Ising model on the hyperkagome lattice, with J₁, J₂ and Y

The infinite hyperkagome lattice has sites (1,−1,−1), (2,0,−1), (−1,1,−1), (1,0,0), (0,1,0), (−1,2,0), (−1,−1,1), (0,0,1), (2,2,1), (0,−1,2), (2,1,2), (1,2,2), repeated with periods (4,0,0), (0,4,0) and (0,0,4), with metric R² = x² + y² + z². Each site has a spin σ = ±1, and H = Σ J σᵢσⱼ + Σ Y σᵢσⱼσₖσₗ, counting each pair once, with couplings labelled by symmetry class. Y acts on every image of the tetrahedron (1,0,0), (0,1,0), (−1,−1,1), (0,0,1) (2 per site).

class | R² | example | pairs per site
1 | 2 | (1,0,0) to (0,1,0) | 2
2 | 6 | (2,0,−1) to (0,1,0) | 2

Bound the ground-state energy per site, E₀, for (J₁, J₂, Y) = (−3, 1, 1), (6, 1, −1), (5, −2, 1) and (3, 3, 1).

With spatial averages C = ⟨σᵢσⱼ⟩ and U = ⟨σᵢσⱼσₖσₗ⟩, the energy per site is E = 2J₁C₁ + 2J₂C₂ + 2YU. An inequality that holds in every state of a small cluster can be averaged over all the cluster's symmetry images. That makes it a linear constraint on these moments in any configuration, periodic or not. Below, a, b, c, … are the values on a cluster's sites, in order, and brackets give the classes of their pairs. Each step adds a constraint that the last optimum violates, and minimizes E again. The steps were picked from a wider search, with the final certificate known.

For (−3, 1, 1), E = −6C₁ + 2C₂ + 2U. Term by term, E ≥ −10 at the moments (C₁, C₂, U) = (1, −1, −1).
On the triangle a (2,0,−1), b (1,0,0), c (0,1,0) [ab, bc in class 1; ac in 2], ⟨(a−b+c)²⟩ = 3 − 4C₁ + 2C₂ ≥ 1, as the sum is odd, so L₁ = 1 − 2C₁ + C₂ ≥ 0. It was −2 at the last optimum; now linear programming gives E ≥ −6 at (1, 1, −1).
On the tetrahedron a (1,0,0), b (0,1,0), c (−1,−1,1), d (0,0,1), add these lines, whose means follow the arrows:
  −(ab + cd) → −2C₁
  abcd → U
Over 2⁴ states the least sum is −1, so L₂ = 1 − 2C₁ + U ≥ 0. It was −2; now E ≥ −4 at (0, −1, −1).
On the sites of L₂, add:
  ad → C₁
  bc → C₂
  abcd → U
Over 2⁴ states the least sum is −1, so L₃ = 1 + C₁ + C₂ + U ≥ 0. It was −1; now E ≥ −18/5 at (1/5, −3/5, −3/5).
The certificate is E + 18/5 = (8/5)L₁ + (8/5)L₂ + (2/5)L₃, in which no term is negative. From above, a search of periodic cells suggests σ = −1 only at (1,−1,−5), (2,0,−5), (3,1,−5), (1,3,−5), (1,−2,−2), (1,−1,−1), (2,0,−1), (−5,−2,0), (3,−2,0), (7,−2,0), (1,0,0), (5,0,0), (0,1,0), (7,2,0), (1,4,0), (5,4,0), (0,5,0), (4,5,0), (2,−2,1), (6,−2,1), (−5,−1,1), (7,−1,1), (0,0,1), (2,2,1), (6,2,1), (−5,3,1), (7,3,1), (0,4,1), (4,4,1), (1,−2,2), (0,−1,2), (−2,1,2), (2,1,2), (1,2,2), (0,3,2), (−2,5,2), (2,5,2), (−6,0,3), (−2,0,3), (−5,1,3), (−1,1,3), (−1,5,3), (0,5,4), (0,4,5), (1,−2,6), (0,−1,6), (0,3,6), (1,−1,7), with periods (4,0,4), (0,8,0), (8,4,−8) (96-site cell). Per cell 72 of 192 and 144 of 192 pairs are antiparallel, and the moments are (1/4, −1/2, −1/2), so −18/5 ≤ E₀ ≤ −7/2. The gap, (2/5)·(1/4) = 1/10, comes from L₃ = 1/4. The search did not close it.
Relative to the ordering energy (a uniformly random configuration’s energy minus this one’s), 7/2, the gap went 186%, 71%, 14%, 2.9%, and dropping one constraint widens it to 71% (L₁), 71% (L₂) or 14% (L₃). The simpler choice of σ = −1 only where z ≡ 0, 1 mod 4 (12-site cell) has moments (1/3, −1/3, −1/3), so the certificate's nonzero term is L₃ = 2/3, and it lies (2/5)·(2/3) = 4/15 above the lower bound.

For (6, 1, −1), E = 12C₁ + 2C₂ − 2U. With L₁ to L₃, E ≥ −16 at (−1, −1, 1).
On (1,0,0), (0,1,0), (0,0,1) [all pairs in class 1], (a+b+c)² ≥ 1 gives L₄ = 1 + 3C₁ ≥ 0. It was −2; now E ≥ −8 at (−1/3, −1, 1).
On the sites of L₁, (a+b+c)² ≥ 1 gives L₅ = 1 + 2C₁ + C₂ ≥ 0. It was −2/3; now E ≥ −20/3 at (−1/3, −1/3, 1).
The certificate is E + 20/3 = (8/3)L₄ + 2L₅ + 2(1 − U). Take σ = −1 only where z ≡ 0 mod 2 (12-site cell). Per cell 16 of 24 and 16 of 24 pairs are antiparallel, which matches the optimum, so E₀ = −20/3.
Relative to the ordering energy, 20/3, the gap went 140%, 20%, 0, and dropping one constraint reopens it to 80% (L₄) or 20% (L₅). For general couplings the multipliers are (2J₁ − 4J₂)/3 on L₄, 2J₂ on L₅ and −2Y on (1 − U). Varying Y alone, the proof holds for Y ≤ 0. Above 0 the structure is beaten by σ = −1 only where 2x + z ≡ 0, 1 mod 4 (12-site cell), with moments (−1/3, −1/3, −1/3).

For (5, −2, 1), E = 10C₁ − 4C₂ + 2U. With L₁ to L₅, E ≥ −28/3 at (−1/3, 1, −1).
On the sites of L₂, add:
  ab + cd → 2C₁
  abcd → U
Over 2⁴ states the least sum is −1, so L₆ = 1 + 2C₁ + U ≥ 0. It was −2/3; now E ≥ −8 at (−1/3, 1, −1/3).
The certificate is E + 8 = 2L₄ + 2L₆ + 4(1 − C₂). Take σ = +1 only where x + 2y ≡ 0, 3 mod 4 (12-site cell). Per cell 16 of 24 and 0 of 24 pairs are antiparallel, which matches the optimum, so E₀ = −8.
Relative to the ordering energy, 8, the gap went 17%, 0, and dropping one constraint reopens it to 50% (L₄) or 17% (L₆). As U = −1/3 − (2/3)L₄ + L₆, any configuration within ε of E₀ has −1/3 − (1/3)ε ≤ U ≤ −1/3 + (1/2)ε.

For (3, 3, 1), E = 6C₁ + 6C₂ + 2U. With L₁ to L₆, E ≥ −6 at (0, −1, 0).
The certificate is E + 6 = 2L₃ + 2L₅ + 2(1 + C₂). Take σ = −1 only at (1,0,0), (0,1,0), (0,0,1), (2,2,1), (2,1,2), (1,2,2), with periods (4,0,0), (0,4,0), (0,0,4) (12-site cell). Per cell 12 of 24 and 24 of 24 pairs are antiparallel, which matches the optimum, so E₀ = −6.
Relative to the ordering energy, 6, dropping one constraint reopens the gap to 33% (L₃) or 22% (L₅). For general couplings the multipliers are 2Y on L₃, J₁ − Y on L₅ and 2J₂ − J₁ − Y on (1 + C₂). Varying Y alone, the proof holds for 0 ≤ Y ≤ 3. Above 3 the structure is beaten by σ = −1 only where 2x + z ≡ 0, 1 mod 4 (12-site cell), with moments (−1/3, −1/3, −1/3).

The searches whose results were kept took 1 s.